Searching for the best lower bound from a fixed number of operators: 7 electrons in 6 orbitals of HOO···CH₃···SiH₃ with C 1.83 Å from O5 and 2.28 Å from Si

The reacting complex HOO···CH₃···SiH₃, with C 1.83 Å from O5 and 2.28 Å from Si, in a straight line. Its heavy atoms lie in the xy plane. Bond lengths in Å: C–H3 1.08. We keep 7 electrons in 6 localized ROHF/6-31G orbitals of the doublet, and freeze the other 36. Filled in the mean field: 1 = σ(C–H3), 2 = pz(O5), 3 = σ(O5–C–Si). Half filled: 4 = p(O5) − sp(Si). Empty: 5 = σ*(C–Si), 6 = σ*(C–H3).

Let a_p and b_p remove an up and a down electron from orbital p, and E_pq = a_p†a_q + b_p†b_q. Then H = Σ h_pq E_pq + ½ Σ (pq|rs) (E_pq E_rs − δ_qr E_ps) is defined by these rounded integrals, with h_pq = h_qp and (pq|rs) = (qp|rs) = (rs|pq). Any others are set to zero. That can drop small repulsion integrals, apart from their mean field, which we add to h. With that and the rounding, this H is only a model of the active space. Energies are in millihartree.
h11 = −2948, h22 = −3067, h33 = −2508, h44 = −2740, h55 = −1936, h66 = −1980, h12 = 28, h13 = −65, h14 = 17, h15 = −17, h16 = −170, h23 = 14, h24 = −9, h26 = −11, h34 = 477, h35 = 343, h36 = 10, h45 = 347, h46 = −62, h56 = 48
(11|11) = 681, (11|22) = 268, (11|33) = 379, (11|44) = 295, (11|55) = 396, (11|66) = 634, (22|22) = 807, (22|33) = 309, (22|44) = 589, (22|55) = 246, (22|66) = 255, (33|33) = 405, (33|44) = 340, (33|55) = 397, (33|66) = 364, (44|44) = 549, (44|55) = 288, (44|66) = 281, (55|55) = 431, (55|66) = 387, (66|66) = 643
(13|13) = 29, (14|14) = 15, (15|15) = 23, (16|16) = 154, (23|23) = 9, (24|24) = 31, (25|25) = 4, (34|34) = 111, (35|35) = 99, (36|36) = 12, (45|45) = 50, (46|46) = 8, (56|56) = 19
(11|13) = −11, (11|14) = 57, (11|15) = 11, (11|16) = 5, (11|23) = −7, (11|24) = 4, (11|34) = 15, (11|35) = −120, (11|36) = 4, (11|45) = −35, (11|46) = −9, (22|13) = 46, (22|14) = −39, (22|15) = −5, (22|16) = 16, (22|26) = 7, (22|34) = −195, (22|35) = −12, (22|36) = −5, (22|45) = −124, (22|46) = 31, (22|56) = −20, (33|13) = −10, (33|15) = 9, (33|16) = 60, (33|34) = 15, (33|35) = −57, (33|36) = −6, (33|45) = −18, (33|46) = 5, (44|13) = 34, (44|14) = −32, (44|16) = 24, (44|26) = 4, (44|34) = −148, (44|35) = −10, (44|36) = −4, (44|45) = −98, (44|46) = 26, (44|56) = −17, (55|13) = −15, (55|14) = 10, (55|15) = 12, (55|16) = 83, (55|34) = 43, (55|35) = −78, (55|36) = −5, (55|45) = −6, (55|46) = 5, (55|56) = 4, (66|13) = −9, (66|14) = 54, (66|15) = 8, (66|16) = −21, (66|23) = −5, (66|34) = 18, (66|35) = −117, (66|36) = 6, (66|45) = −34, (66|46) = −15
(12|24) = −4, (13|15) = −21, (13|16) = 4, (13|34) = −30, (13|36) = 13, (13|45) = −17, (13|46) = 7, (13|56) = −19, (14|16) = −6, (14|34) = 18, (14|35) = −14, (14|36) = 4, (14|45) = 6, (14|46) = −4, (15|34) = 6, (15|35) = −4, (15|36) = −14, (15|56) = 19, (16|34) = 8, (16|35) = −50, (16|45) = −13, (16|46) = 25, (23|24) = −16, (23|25) = 4, (24|25) = −8, (34|45) = 63, (34|46) = −14, (34|56) = 11, (35|45) = 32, (36|56) = −14, (45|46) = −10, (45|56) = 7, (46|56) = −5

E₀ is the lowest energy of this finite-basis H for 7 electrons with total spin 1/2. ⟨H⟩ is linear in the moments γ_pq = ⟨E_pq⟩ and Γ(pq|rs) = ⟨E_pq E_rs⟩ − δ_qr γ_ps, the spin-free one- and two-electron reduced density matrices (RDMs). As H is real, we can take the state to be real, with γ_pq = γ_qp and Γ(pq|rs) = Γ(rs|pq) = Γ(qp|sr). Minimizing ⟨H⟩ over all values of the moments that meet a chosen set of necessary conditions is a semidefinite program, and gives a lower bound (the variational 2-RDM method, or bootstrap).

Our operators are the excitations E_pq, the triplet excitations M_pq = √6 b_p†a_q, the singlet pairs S_pq = b_q a_p + b_p a_q, the triplet pairs T_pq = √6 a_q a_p, the hole pairs S† and T†, and c_p = √2 a_p and c†. The square roots only clear fractions. Averaging a state over all directions of its spin leaves γ and Γ unchanged, so we always do so, for trial states too. Then γ and Γ determine the averages of our operators' products. Normal ordering gives
⟨E_pq†E_rs⟩ = δ_pr γ_qs + Γ(qp|rs)
⟨M_pq†M_rs⟩ = 3δ_pr γ_qs − Γ(qp|rs) − 2Γ(qs|rp)

The N-representability conditions that we impose are:
- Sum rules, two for the number of electrons and one for the total spin: Σ γ_pp = 7, Σ_r Γ(pq|rr) = 6γ_pq and Σ Γ(pq|qp) = −12.
- Box bounds: 0 ≤ γ_pp ≤ 2, 0 ≤ Γ(pp|qq) ≤ 4, and any other γ is within ±1 and Γ within ±2.
- ⟨A†A⟩ ≥ 0 for each single operator A above.
- The square O†O has ⟨O†O⟩ ≥ 0 for every real combination O of the operators in a chosen basis, so that their moment matrix ⟨A†B⟩ is positive semidefinite. It has a block for each type of operator, and the constant 1 counts as type E. Complete blocks give the P (S, T), Q (S†, T†) and G (E, M) conditions.

This H is small enough to diagonalize, so we do that first. To make a trial state, we take the main kets of the exact lowest state, and optimize and round their amplitudes. This trial state, which we don't normalize, gives an upper bound. In its kets, pq creates the singlet pair a_p†b_q† + a_q†b_p†, pp creates a_p†b_p†, and a lone p creates a_p†.
ψ = 100|11 22 33 4⟩ − 17|11 22 34 5⟩ − 12|11 22 55 4⟩ + 10|11 22 33 5⟩ − 9|11 22 35 4⟩ − 8|22 33 66 4⟩ + 6|11 22 44 3⟩ + 4|11 22 55 3⟩ − 2|13 22 56 4⟩ + 2|22 33 66 1⟩ + |11 22 34 6⟩ − |14 22 33 5⟩ + |16 22 35 4⟩ − |22 33 55 4⟩ − |22 33 66 5⟩ + |22 34 66 5⟩ − |22 35 44 1⟩ − |22 45 66 3⟩ + |22 55 66 4⟩
Its energy is U ≈ −11901.145, and its correlation energy, counted from its first ket, is 47. The orbitals hold 1.98, 2.00, 1.92, 0.99, 0.08 and 0.02 electrons, each rounded separately. By the gap we mean U minus the lower bound, and by a gain or loss a rise or fall of the lower bound. We also solve with complete blocks beforehand, and use that bound and E₀ to judge our progress and decide when to stop.

We start with the operators that come nearest to annihilating ψ, those whose ⟨A†A⟩ in ψ is under 0.3 times its average over all states with this number and spin:
Block E: all but the constant, E11, E22, E33, E41, E42, E43, E44, E51, E52, E53, E54, E61, E62, E63 and E64
Block M: all but M41, M42, M43, M44, M51, M52, M53, M54, M61, M62, M63 and M64
Block S: all but S11, S12, S13, S14, S22, S23, S24, S33 and S34
Block S†: all but S45†, S46†, S55†, S56† and S66†
Block T: all but T12, T13, T14, T23, T24 and T34
Block T†: all but T45†, T46† and T56†
Block c: c5, c6
Block c†: c1†, c2†, c3†
The bound is then −13612.

We may add 14 operators, and want the smallest gap. We first choose them greedily. At each step we look for single operators or small groups that would rule out the current minimizer, and shortlist them, mainly by cheap estimates that use ψ. We try each candidate by solving again, and keep the one that raises the bound most per operator. Those that we show or work through are picked afterwards: the winner, and a sample that favours large gains and violations. Choices are made before rounding, and ties or very near ties are broken arbitrarily. Gains, losses and computed bounds follow from the rounded gaps, so a very small gain or loss shows as zero. Moments, matrix entries, weights and other diagnostics are each rounded from unrounded values, so they can disagree in the last digits, or show as zero when small. Numbers are computed in floating point unless they are called proved. Proved bounds are rounded outwards, and the windows between them come from the printed numbers, as do percentages. By the minimizer we mean the optimal moments, taken near their analytic centre if they aren't unique.

In tables, O combines the new operators, and perhaps some already in the basis, so that its square has a negative average at the minimizer.

Steps 1 and 2, showing only what we keep:
step | gap | add | O | ⟨O†O⟩ | in ψ | gain
1 | 1711 | E61 | E14 − E16 − E61 | −6.0 | 1.7 | 643
2 | 1068 | S55† | S55† + 0.8 S11† + 0.8 S22† | −11 | 3.7 | 419

Step 3. The gap is 649. We try 25 candidates, and show 6.
add | O | ⟨O†O⟩ | in ψ | gain
E43 | E43 + 0.8 E15 + 0.8 E45 | −5.8 | 0.62 | 273
M42 | M25 + 0.9 M42 | −8.8 | 2.4 | 35
M44 | M44 − 0.8 M15 − 0.8 M35 | −12 | 2.2 | 302
S34 | S45 + 0.8 S34 | −3.1 | 0.28 | 230
S45† | S22† − 0.9 S45† | −6.8 | 0.81 | 291
T46† | T16† + 0.7 T46† | −3.2 | 1.5 | 62
We keep M44, which flips the spin in p(O5) − sp(Si).

The dual solution is a certificate: it writes ⟨H⟩ as the bound plus nonnegative terms, such as weighted squares. A term's slack is its value in ψ, so the slacks add up to the gap and show where the bound, or ψ, falls short. In a tight certificate, an operator's square can therefore have a large weight only if the operator nearly annihilates ψ. A certificate's split into squares isn't unique, so squares that we quote in different places can come from different splits.

Step 4. The gap is 347. We try 24 candidates, and show 11.
Slack in each block or other part of the certificate, leaving out any that rounds to zero: box bounds 207, E 50, M 45, S 3, S† 39, T 1, T† 2.
Terms with most slack, taking at most one from each block: 28(2 − Γ(14|35)) has 55; 28(2 − Γ(15|36)) has 55.
(a) The minimizer has Γ(24|25) = 2 (0.00 in ψ; coefficient −16 in ⟨H⟩, counting every term with this moment), γ22 = 1.83, γ55 = 0.38, Γ(22|44) = 1.90, Γ(22|55) = 0.69, Γ(24|42) = −0.95 and Γ(25|52) = −0.35. For O = M25 + 0.8 M42,
⟨O†O⟩ = [3γ55 − 2Γ(22|55) − Γ(25|52)] + 0.64[3γ22 − 2Γ(22|44) − Γ(24|42)] − 4.8Γ(24|25) = 0.11 + 1.69 − 9.60 = −7.80, against 1.9 in ψ.
Adding M42 would constrain Γ(24|25), whose box-bound term has slack 32. It gains 30.
(b) The minimizer has Γ(36|36) = −2 (0.00 in ψ; coefficient 12 in ⟨H⟩), γ33 = 1.67, γ66 = 0.06, Γ(33|66) = 0.08 and Γ(36|63) = −0.04. For O = M36 − 0.7 M63,
⟨O†O⟩ = [3γ66 − 2Γ(33|66) − Γ(36|63)] + 0.49[3γ33 − 2Γ(33|66) − Γ(36|63)] + 4.2Γ(36|36) = 0.06 + 2.40 − 8.40 = −5.94, against 2.8 in ψ.
Adding M63 would constrain Γ(15|36), Γ(36|36) and Γ(14|36), whose box-bound terms have slack 55 + 24 + 16 = 95. It gains 104.
Gains from other candidates: E43 → 38; E51 → 71; E53 → 92; E63 → 90; M41 → 25; S13 → 82; S45† → 74; S56† → 69; T13 → 70.
We keep M63, which moves an electron from σ(O5–C–Si) to σ*(C–H3) and flips its spin. The new certificate has M63 in the square of M15 − 0.29 M14 + 0.21 M63 − 0.15 M56 + …, with weight 67, and its cross terms with M63 supply all of the coefficient −28 of Γ(15|36) in ⟨H⟩.

Steps 5 to 12, showing only what we keep:
step | gap | add | O | ⟨O†O⟩ | in ψ | gain
5 | 242.8 | S45† | S22† − 0.9 S45† | −6.5 | 0.81 | 68.8
6 | 174.0 | E53 | E14 − 0.7 E53 | −1.9 | 0.90 | 81.0
7 | 93.0 | M61 | M35 − 0.8 M16 + 0.5 M61 | −1.1 | 1.2 | 21.6
8 | 71.4 | E43 | E15 + 0.6 E43 + 0.5 E45 | −0.37 | 0.22 | 12.6
9 | 58.8 | M53 | M34 − 0.9 M35 + 0.3 M53 | −0.20 | 0.28 | 9.3
10 | 49.5 | S66† | S11† + 0.2 S66† | −0.12 | 0.057 | 8.9
11 | 40.6 | E54 | E16 − 0.5 E34 − 0.4 E54 | −0.10 | 0.093 | 4.9
12 | 35.7 | E11, E22, E44 | E66 + 0.8 E11 − 0.7 E44 + 0.7 E45 − 0.6 E22 | −0.19 | 0.077 | 11.8

With 14 operators added, the bound is −11925.04 and the gap is 23.89.

Later choices can make earlier ones redundant, so we next try swaps. We take out each of the added operators in turn, try up to 20 likely others in its place, and list the best of them. For up to seven rounds we make the best swap, unless it gains very little. After the first round, a table may show only the best swap and a random sample of the others.

Swap 1. The gap is 23.89.
Slack by part: E 11.7, M 5.8, S 0.8, S† 4.7, T 0.1, T† 0.8.
Terms with most slack: the square of E16 − 0.3 E35 + 0.27 E56 + 0.23 E15 + … with weight 166 has 3.8; the square of M35 − 0.92 M34 + 0.83 M11 + 0.81 M14 + … with weight 17 has 2.5.
take out | gap without it | put in | gap then
E11 | 32.4 | 1 | 22.56
E22 | 28.24 | E33 | 22.52
E43 | 35.0 | 1 | 25.66
E44 | 29.69 | E33 | 23.89
E53 | 47.4 | 1 | 40.9
E54 | 26.97 | 1 | 22.82
E61 | 33.4 | 1 | 27.25
M44 | 41.0 | E64 | 22.97
M53 | 30.0 | 1 | 23.27
M61 | 31.3 | 1 | 23.87
M63 | 24.15 | 1 | 17.12
S45† | 60.0 | E42 | 28.96
S55† | 82.0 | M51 | 37.3
S66† | 27.50 | 1 | 19.86
Without M63, the minimizer has γ66 = 0.0340 (0.017 in ψ), Γ(55|66) = 0.044 (0.00 in ψ), Γ(11|55) = 0.210 (0.16 in ψ), γ11 = 1.9669, γ55 = 0.111, Γ(11|11) = 1.960, Γ(11|66) = 0.0081, Γ(55|55) = 0.01 and Γ(66|66) = 0.013. For O = E66 + 0.67 E11 − 0.3 E55 − 1.3,
⟨O†O⟩ = [γ66 + Γ(66|66)] + 0.4489[γ11 + Γ(11|11)] + 0.09[γ55 + Γ(55|55)] + 1.69 + 1.34Γ(11|66) − 0.6Γ(55|66) − 2.6γ66 − 0.402Γ(11|55) − 1.742γ11 + 0.78γ55 = 3.5107 (diagonal) − 3.5281 (cross terms) = −0.0174, against 0.014 in ψ.
We swap M63 for the constant.

Swap 2. The gap is 17.12.
Terms with most slack: the square of E46 − 0.66 E15 − 0.62 E56 − 0.58 E16 + … with weight 45 has 3.3; the square of M16 − 0.5 M14 − 0.49 M35 − 0.48 M11 + … with weight 28 has 1.5; the square of S11† + 0.4 S33† + 0.37 S14† + 0.2 S22† + … with weight 64 has 1.5.
take out | gap without it | put in | gap then
E11 | 22.92 | E33 | 17.12
E43 | 26.74 | S34 | 22.53
M44 | 34.1 | E64 | 15.96
M53 | 24.27 | S56† | 20.34
S55† | 71.6 | E51 | 27.83
Without M44, the minimizer has Γ(14|46) = 2 (0.01 in ψ; coefficient −8 in ⟨H⟩), γ44 = 1.00, Γ(14|41) = −0.98 and Γ(46|64) = 0.00. For O = E14 − 0.8 E64,
⟨O†O⟩ = [γ44 + Γ(14|41)] + 0.64[γ44 + Γ(46|64)] − 1.6Γ(14|46) = 0.02 + 0.64 − 3.20 = −2.54, against 0.63 in ψ.
We swap M44 for E64.

Swap 3. The gap is 15.96.
Slack by part: E 10.1, M 2.7, S 0.2, S† 2.6, T 0.2, T† 0.2.
take out | gap without it | put in | gap then
1 | 23.06 | E33 | 15.96
E11 | 22.53 | E33 | 15.96
E22 | 22.30 | E33 | 15.96
E43 | 31.9 | S34 | 22.10
E44 | 25.05 | E33 | 15.96
E53 | 44.7 | S13 | 41.2
E54 | 22.45 | S34 | 20.31
E61 | 28.31 | M44 | 25.89
E64 | 34.1 | E41 | 16.49
M53 | 24.27 | S56† | 19.14
M61 | 37.4 | E41 | 18.97
S45† | 52.5 | E42 | 21.13
S55† | 71.9 | E51 | 27.88
S66† | 41.5 | S33 | 17.99
These swaps would gain very little, if anything, so we stop.

A greedy search favours the blocks that it has already opened. So for each block that lacks more than 6 operators at the start, we also try filling it first, and using the others only once it stops gaining. In both stages we undo any last steps that gain little per operator. These are the operators picked, with the gap after each:
Block E first: E61 → 1068; E53 → 686; E43 → 406; E54 → 302; E51 → 207.6; E63 → 165.9; E42 → 132.0; E44 → 108.2; E64 → 82.8; E11 → 63.0; E52 → 55.5; E22 and E33 → 41.9; E41 → 38.8.
Block M first: M61 → 1231; M44 → 845; M53 → 556; M51 → 306; M63 → 248.7; M43 → 207.4; M52 → 175.5; M54 → 153.2; M41 → 142.9; M42 → 138.0; M64 → 133.2; E61 → 94.4; E53 → 74.8; S45† → 58.6.
Block S first: S34 → 1353; S11 → 1025; S33 → 795; S13 → 632; S14 → 494; S22 → 454; E53 → 244.5; E54 → 117.8; E43 → 70.4; E61 → 55.3; S66† → 46.5; S55† → 38.1; S45† → 31.9; M53 → 28.81.
We also try a beam search, with a tighter shortlist. It extends each basis by only its most promising candidates, and keeps the best four such bases of each size, counting those with equal gaps as one. It picks these, with the gap after each: E61 → 1068; M53 → 680; S45† → 347; S55† → 243.1; S46† → 153.8; E53 → 107.7; S66† → 69.1; E43 → 50.3; S56† → 41.8; the constant → 37.6; E11 → 30.3; E33 → 24.23; E54 → 19.24; M61 → 16.36.

We can also work downwards, by completing blocks and then repeatedly dropping the new operators that the certificate needs least, until few enough are left:
blocks completed | new operators | gap with them all | left after pruning | gap
all | 58 | 9.22 | 1, E11, E33, E41, E43, E53, E54, E61, E64, M53, M61, S45†, S55†, S66† | 14.06
We also try completing block E, but even that doesn't beat the greedy choice, so we don't prune it.

The best choice that we kept is the constant, E11, E33, E41, E43, E53, E54, E61, E64, M53, M61, S45†, S55† and S66†, with a gap of 14.06 against the greedy 23.89. It has 10 operators in common with the greedy choice.

Completing every block, which gives all of P, Q and G, would leave a gap of 9.22. Adding the T1 and T2 conditions as well, ⟨O†O + OO†⟩ ≥ 0 for every cubic O, would leave 2.078.

The sum-of-squares certificate for the conditions that we chose, rounded to rational numbers and verified in exact arithmetic, proves E₀ ≥ −11915.21. These are some of its main squares:
weight | operator | slack
373 | E16 − 0.17 E35 + 0.13 E55 − 0.14 + … | 1.5
317 | E66 + 0.96 E11 + 0.39 E33 − 2.71 + … | 0.6
136 | E35 + 0.3 E34 + 0.28 E45 + 0.15 E53 + … | 0.9
116 | E55 + 0.89 E33 + 0.54 E34 − 2.09 + … | 1.1
97 | S34† − 0.32 S44† − 0.31 S35† + 0.23 S45† + … | 0.5
59 | M16 − 0.31 M35 + 0.21 M11 + 0.19 M66 + … | 1.0
Since E16 takes an electron from the nearly empty σ*(C–H3), it nearly annihilates ψ, and its square averages to only 0.017 there.
The sum E11 + E66 counts the electrons in σ(C–H3) and σ*(C–H3) together, and that number fluctuates much less than its parts: its variance is 0.0013 in ψ, against 0.031 for E66 alone.
To see why E35 and E53 go together, note that E35|11 22 55 4⟩ = E53|11 22 33 4⟩. These kets have amplitudes −12 and 100 in ψ, so they cancel in E35 + 0.12 E53. Its square averages to 0.0051 in ψ, against 0.032 for E35 alone.

With the trial state, we have proved −11915.21 ≤ E₀ ≤ −11901.14, a window of 14.07, or 30% of ψ's correlation energy. Our earlier diagonalization gave E₀ ≈ −11902.57, so the lower bound is off by 12.64 and the upper by 1.43.